An electron and a repulsive charge in a disc with a magnetic field: hypervirial bounds

In effective atomic units, H = ½(−i∇ + A)² + 1/r acts in the 2D continuum region r < 1.5, with ψ = 0 at r = 1.5. The vector potential A_φ = ½r describes a uniform field B = 1. States go as e^(imφ). Use moments of the density to locate E, the lowest level with m = 0, and its force on the wall at r = R = 1.5, meaning −∂E/∂R at fixed potential. Levels are counted within that sector.

Bounds, including intermediate ones, are rounded outwards (lower ones down, upper ones up), and the e at which the search starts is rounded down. Gaps come from the printed numbers.

Here ½(m/r + A_φ)² = 0.125r². With r = 1.5x and e = 4.5E, u = √r × (radial function) obeys −u″ + Qu = eu, where Q = −(1/4)/x² + 3/x + (81/64)x². Let ∫u² dx = 1 and w = u′(1)². For g(0) = 0, the commutator with g∂ + ∂g gives ⟨Dg⟩ = g(1)w, where Dg = ½g‴ + 2(e − Q)g′ − Q′g. So
  g = x: w = 2e − 3⟨1/x⟩ − (81/16)⟨x²⟩
  g = x²: w = 4e⟨x⟩ + ½⟨1/x⟩ − 9 − (243/32)⟨x³⟩
  g = x³: w = 6e⟨x²⟩ + 4 − 15⟨x⟩ − (81/8)⟨x⁴⟩
  g = x⁴: w = 8e⟨x³⟩ + (27/2)⟨x⟩ − 21⟨x²⟩ − (405/32)⟨x⁵⟩
  g = x⁵: w = 10e⟨x⁴⟩ + 32⟨x²⟩ − 27⟨x³⟩ − (243/16)⟨x⁶⟩
  g = x⁶: w = 12e⟨x⁵⟩ + (125/2)⟨x³⟩ − 33⟨x⁴⟩ − (567/32)⟨x⁷⟩
  g = x⁷: w = 14e⟨x⁶⟩ + 108⟨x⁴⟩ − 39⟨x⁵⟩ − (81/4)⟨x⁸⟩
If Dg > 0 inside and g(1) ≤ 0, the two sides have opposite signs, so no level has that e. Dg is linear in e, so checking two energies excludes all between. The windows below are placed knowing the levels, from local-energy bounds.

Since 1/r + 0.125r² ≥ 91/96, and the lowest level without it is at least 1.285, E ≥ 2.232. The search therefore starts at e = 10.

g = −2x − x² − 26x³ + 71x⁴ − 56x⁵ + 14x⁶ has g(1) = 0 and
  x·Dg = e(−4x − 4x² − 156x³ + 568x⁴ − 560x⁵ + 168x⁶) + 11/2 − 95x + (2697/2)x² − (26183/8)x³ + (76627/32)x⁴ − (795/4)x⁵ − (28755/32)x⁶ + (1701/2)x⁷ − (3969/16)x⁸.
At e = 10 that is 11/2 − 135x + (2617/2)x² − (38663/8)x³ + (258387/32)x⁴ − (23195/4)x⁵ + (25005/32)x⁶ + (1701/2)x⁷ − (3969/16)x⁸, which stays above 0.9 on 0 < x < 1, coming closest near x = 0.08.
At e = 11 that is 11/2 − 139x + (2609/2)x² − (39911/8)x³ + (276563/32)x⁴ − (25435/4)x⁵ + (30381/32)x⁶ + (1701/2)x⁷ − (3969/16)x⁸, which stays above 0.19 on 0 < x < 1, coming closest near x = 0.46.
This excludes 10 ≤ e ≤ 11.

g = −15x − 90x² − 92x³ + 88x⁴ + 905x⁵ − 1250x⁶ + 454x⁷ has g(1) = 0 and
  x·Dg = e(−30x − 360x² − 552x³ + 704x⁴ + 9050x⁵ − 15000x⁶ + 6356x⁷) + 442x + 2568x² + (435007/16)x³ − (1630025/16)x⁴ + (182427/2)x⁵ − (75279/4)x⁶ − (219915/16)x⁷ + (354375/16)x⁸ − (18387/2)x⁹.
At e = 11 that is 112x − 1392x² + (337855/16)x³ − (1506121/16)x⁴ + (381527/2)x⁵ − (735279/4)x⁶ + (898741/16)x⁷ + (354375/16)x⁸ − (18387/2)x⁹, which stays above 1.7x on 0 < x < 1, coming closest near x = 0.73.
At e = 12.5 that is 67x − 1932x² + (324607/16)x³ − (1489225/16)x⁴ + (408677/2)x⁵ − (825279/4)x⁶ + (1051285/16)x⁷ + (354375/16)x⁸ − (18387/2)x⁹, which stays above 0.23x on 0 < x < 1, coming closest near x = 0.38.
This excludes 11 ≤ e ≤ 12.5.

g = −x − 2x² − 3x³ + 88x⁴ − 207x⁵ + 177x⁶ − 52x⁷ has g(1) = 0 and
  x·Dg = e(−2x − 8x² − 18x³ + 704x⁴ − 2070x⁵ + 2124x⁶ − 728x⁷) + 2 + 6x + 1233x² − (135471/16)x³ + (266667/16)x⁴ − (91413/8)x⁵ + (3657/4)x⁶ + (50301/16)x⁷ − (100359/32)x⁸ + 1053x⁹.
At e = 22 that is 2 − 38x + 1057x² − (141807/16)x³ + (514475/16)x⁴ − (455733/8)x⁵ + (190569/4)x⁶ − (205955/16)x⁷ − (100359/32)x⁸ + 1053x⁹, which stays above 0.094 on 0 < x < 1, coming closest near x = 0.33.
At e = 28 that is 2 − 50x + 1009x² − (143535/16)x³ + (582059/16)x⁴ − (555093/8)x⁵ + (241545/4)x⁶ − (275843/16)x⁷ − (100359/32)x⁸ + 1053x⁹, which stays above 0.17 on 0 < x < 1, coming closest near x = 0.22.
This excludes 22 ≤ e ≤ 28.

Local-energy bounds show that the lowest level is the only one between e = 12.5 and 22, with the next Δ ≈ 28.0 higher. For each degree of g, linear programs extend chains of excluded windows inwards from those two values until the steps become small, each aimed part of the way to the known level and checked exactly. On what is left, any g with g(1) = 1 puts w between the extremes of Dg.
degree | new windows | e ≥ | e ≤ | gap/Δ | w ≥ | w ≤ | seconds
4 | 0 | 12.5 | 22.0 | 0.34 | 6 | 36 | 0.04
6 | 8 | 12.5 | 18.3 | 0.21 | 13 | 28 | 0.2
8 | 10 | 13.7 | 15.6 | 0.068 | 16.8 | 22.6 | 0.2
10 | 24 | 14.57 | 15.27 | 0.025 | 19.5 | 21.9 | 0.6
12 | 16 | 14.69 | 15.16 | 0.017 | 19.9 | 21.6 | 0.5
14 | 2 | 14.70 | 15.15 | 0.016 | 20.0 | 21.5 | 0.3
16 | 2 | 14.71 | 15.14 | 0.015 | 20.0 | 21.5 | 0.3
The best of these give 3.268 ≤ E ≤ 3.365, and the force w/(2R³) = w/6.75 lies between 2.96 and 3.19.

The eigenfunction has e ≈ 14.94, ⟨1/x⟩ ≈ 2.551, ⟨x⟩ ≈ 0.4995 and ⟨x²⟩ ≈ 0.2840 (uncertified), so the first relation reads w ≈ 29.88 − 7.65 − 1.44 ≈ 20.8.